Diamagnetism and the Landau bound combined

(a) A particle in the plane has H = Π² + V, where Π = p − A and ħ = 2m = 1. The field curl A is B = 3r/2, and V = r² − r/2. Enclose its lowest energy E₀ over all angular momenta.
(b) As in (a), with V = r² − r.
(c) As in (a), with V = r² − 2r.

Bounds are rounded outwards (lower ones down, upper ones up). Gaps and percentages come from the rounded numbers as printed.

(a) As [Π₁, Π₂] = iB, Π² − B is a square. By the diamagnetic inequality also Π² ≥ div W − W² for any radial field W, with div W = W′ + W/r. Mixing them in shares θ and 1 − θ gives H ≥ U = V + θB + (1 − θ)(div W − W²).

θ = 1 has U = r² + r, and so E₀ ≥ 0.

θ = 0 with W = 5r/6 has
  U = r² − r/2 + (5/3 − 25r²/36) = 11r²/36 − r/2 + 5/3
  U − 35/24 = 11r²/36 − r/2 + 5/24 = (3/10)(r − 5/6)² + r²/180 ≥ 0
so E₀ ≥ 35/24 > 1.458.

θ = 1/3 with W = 6r/5 + 1/25 has
  U = r² − r/2 + (1/3)(3r/2) + (2/3)(−36r²/25 − 12r/125 + 1499/625 + 1/(25r)) = r²/25 − 8r/125 + 2998/1875 + 2/(75r)
  r(U − 19/12) = r³/25 − 8r²/125 + 39r/2500 + 2/75 = (r − 1)²(r/25 + 2/125) + 19r/2500 + 4/375 ≥ 0
so E₀ ≥ 19/12 > 1.583.

Upper bound. Take A azimuthal, of size r²/2. Radial states see the potential r⁴/4 + r² − r/2. The state ψ = e^(−a²r²/2) has ⟨rⁿ⁺²⟩/⟨rⁿ⟩ = (n + 2)/(2a²) and ⟨r⟩ = √π/(2a), and kinetic energy a². So ⟨H⟩ = a² + 1/(2a⁴) + 1/a² − √π/(4a), which has a minimum near a = 1.12, and a = 9/8 gives E₀ ≤ 81/64 + 2048/6561 + 64/81 − 2√π/9 < 1.975.

So 1.583 ≤ E₀ ≤ 1.975, a gap of 25% of ⟨Π²⟩ (1.55). Numerically (uncertified) E₀ ≈ 1.9623. On the same scale the lower bounds 0.000, 1.458 and 1.583 miss it by 127%, 33% and 24%, and the upper by 0.82%.

(b) θ = 1 has U = r² + r/2, and so E₀ ≥ 0.

θ = 0 with W = 2r/3 has
  U = r² − r + (4/3 − 4r²/9) = 5r²/9 − r + 4/3
  U − 53/60 = 5r²/9 − r + 9/20 = (5/9)(r − 9/10)² ≥ 0
so E₀ ≥ 53/60 > 0.883.

θ = 1/2 with W = 4r/3 has
  U = r² − r + (1/2)(3r/2) + (1/2)(8/3 − 16r²/9) = r²/9 − r/4 + 4/3
  U − 19/16 = r²/9 − r/4 + 7/48 = (1/9)(r − 9/8)² + 1/192 ≥ 0
so E₀ ≥ 19/16 > 1.187.

Upper bound. Take A azimuthal, of size r²/2. Radial states see the potential r⁴/4 + r² − r. The state ψ = e^(−a²r²/2) has ⟨rⁿ⁺²⟩/⟨rⁿ⟩ = (n + 2)/(2a²) and ⟨r⟩ = √π/(2a), and kinetic energy a². So ⟨H⟩ = a² + 1/(2a⁴) + 1/a² − √π/(2a), which has a minimum near a = 1.08, and a = 9/8 gives E₀ ≤ 81/64 + 2048/6561 + 64/81 − 4√π/9 < 1.581.

So 1.187 ≤ E₀ ≤ 1.581, a gap of 26% of ⟨Π²⟩ (1.52). Numerically (uncertified) E₀ ≈ 1.5520. On the same scale the lower bounds 0.000, 0.883 and 1.187 miss it by 102%, 44% and 24%, and the upper by 1.9%.

(c) θ = 1 has U = r² − r/2, and
  U + 1/16 = r² − r/2 + 1/16 = (r − 1/4)² ≥ 0
so E₀ ≥ −1/16 > −0.07.

θ = 0 with W = r/2 has
  U = r² − 2r + (1 − r²/4) = 3r²/4 − 2r + 1
  U + 1/3 = 3r²/4 − 2r + 4/3 = (3/4)(r − 4/3)² ≥ 0
so E₀ ≥ −1/3 > −0.34.

θ = 3/4 with W = 3r/2 has
  U = r² − 2r + (3/4)(3r/2) + (1/4)(3 − 9r²/4) = 7r²/16 − 7r/8 + 3/4
  U − 5/16 = 7r²/16 − 7r/8 + 7/16 = (7/16)(r − 1)² ≥ 0
so E₀ ≥ 5/16 > 0.31.

Upper bound. Take A azimuthal, of size r²/2. Radial states see the potential r⁴/4 + r² − 2r. The state ψ = e^(−a²r²/2) has ⟨rⁿ⁺²⟩/⟨rⁿ⟩ = (n + 2)/(2a²) and ⟨r⟩ = √π/(2a), and kinetic energy a². So ⟨H⟩ = a² + 1/(2a⁴) + 1/a² − √π/a, which has a minimum near a = 1.02, and a = 1 gives E₀ ≤ 1 + 1/2 + 1 − √π = 5/2 − √π < 0.73.

So 0.31 ≤ E₀ ≤ 0.73, a gap of 28% of ⟨Π²⟩ (1.48). Numerically (uncertified) E₀ ≈ 0.682. On the same scale the lower bounds −0.07, −0.34 and 0.31 miss it by 51%, 69% and 25%, and the upper by 3.2%.